The mean radius and contact density of an electron screened by a frozen 1s cloud, for l = 0

One particle moves in the 3D continuum with H = −½∇² + V, where V = −1/r + (−1/r − 2) exp(−4r). Its lowest state with angular momentum l = 0 is ψ, with energy E₀. Enclose the mean radius ⟨r⟩ and the contact density 2π|ψ(0)|², using trial functions that are exp(−κr) times a polynomial of n terms. Bounds are rounded outwards. Widths are taken from the printed bounds; other table entries, intermediate steps and diagnostics use unrounded values.

The bound τ is rounded up, except where it multiplies another number. The table's energies E and the margin after “within” are rounded up too.

The cloud's potential is positive, so V ≥ −2/r, and the second l = 0 level is at least that Coulomb problem's, β = −1/2.

Take the radial trial function φ = g = exp(−7r/4). Averages over the density g²r² are [rᵏ exp(−μr)] = (343/16)(k + 2)!/(7/2 + μ)^(k + 3). Hφ = hg, with h = 3/(4r) − 49/32 + (−1/r − 2) exp(−4r). So E = [h] = 21/16 − 49/32 − 343/900 − 686/3375 = −86737/108000 ≈ −0.80312, and [h²] ≈ 0.754596, which before rounding leaves the variance σ² ≈ 0.10959. By Temple and Eckart, φ's angle to ψ has tan θ ≤ τ = σ/(β − E) = 0.33105/0.30312 ≈ 1.0922.

A small angle alone does not bound an unbounded A. But expanding ⟨ψ|A|φ⟩ about either state shows that their means differ by at most τ(Δ + Δ_ψ), where Δ and Δ_ψ are the standard deviations of A in φ and ψ. For A = r, φ has ⟨A⟩ = 6/7 ≈ 0.8571 and ⟨A²⟩ = 48/49, so Δ = 0.4949. The gap limits ψ's spread: Aψ's excited part has the energy ½⟨A′²⟩, so Δ_ψ² ≤ ⟨A′²⟩/(2(β − E)) ≤ 1.285². So ⟨A⟩ ≤ 0.8571 + 1.092×(0.4949 + 1.285) ≈ 2.801. From below, A ≥ 0 is enough (Weinhold): ⟨A⟩ ≥ ⟨ψ|A|φ⟩²/0.8571 ≥ (0.8571 − 1.092×0.4949)²/(0.8571(1 + τ²)) ≈ 0.05335.

Schwinger's identity gives 2π|ψ(0)|² = ⟨V′⟩, so take A = V′ = 1/r² + (1/r² + 4/r + 8) exp(−4r), which lies between 0 and 2/r² ≤ 16T by Hardy's inequality. For l = 0, the kinetic energy T obeys T/2 − 2/r ≥ −4, so T ≤ 2(H + 4). The error δ = φ − ψ cos θ has ‖δ‖² ≤ τ²/(1 + τ²) = 0.544 and, by Temple, ⟨δ|H − E₀|δ⟩ = E − E₀ ≤ σ²/(β − E) = 0.362. So ⟨δ|T|δ⟩ ≤ 2(0.362 + 0.544×3.197) ≈ 4.21. In φ, ⟨A⟩ = 152831/13500 ≈ 11.32, and since √⟨A⟩ is a norm, cos θ √⟨A⟩ in ψ is within 8.20 of 3.365. That gives [0, 294] for 2π|ψ(0)|².

Each row takes the round κ with the least τ, in a range set by a numerical estimate of ⟨r⟩, with round coefficients up to n = 2 and Ritz vectors beyond, all evaluated in exact rationals. The times leave out the search:
n | κ | ms | E | σ | τ | ⟨r⟩ in φ | in ψ | ⟨V′⟩ in φ | in ψ
1 | 7/4 | 0.5 | −0.803120 | 0.331 | 1.10 | 0.8571 | [0.05, 2.81] | 11.32 | [0, 294]
2 | 7/4 | 0.9 | −0.785389 | 0.289 | 1.02 | 0.8054 | [0.06, 2.62] | 12.84 | [0, 265]
3 | 2 | 2 | −0.820370 | 0.0280 | 0.0875 | 0.9798 | [0.87, 1.15] | 10.07 | [5.0, 17.0]
4 | no smaller τ found | – | – | – | – | – | – | – | –
6 | 9/4 | 7 | −0.820697 | 0.00406 | 0.0127 | 0.9898 | [0.974, 1.014] | 10.01 | [9.1, 10.9]
8 | 5/2 | 8 | −0.820700 | 0.00162 | 0.00507 | 0.9900 | [0.983, 1.000] | 10.01 | [9.67, 10.35]
12 | 8/3 | 16 | −0.820700 | 5.14×10⁻⁵ | 0.000161 | 0.98997 | [0.98977, 0.99027] | 10.006 | [9.995, 10.018]

The last intervals are 0.051% and 0.23% of their middles wide. Finite differences (uncertified) give ⟨r⟩ = 0.9900 and 2π|ψ(0)|² = 10.01, and the rest of the spectrum from −0.153, so β keeps 48% of the gap. The worked φ's true tan θ is 0.13, against 1.1. For ⟨r⟩, the true Δ_ψ is 0.613, against the last row's bound of 1.25. The worked φ's own value at the origin would give 10.72, and its ⟨V′⟩ is 11.32.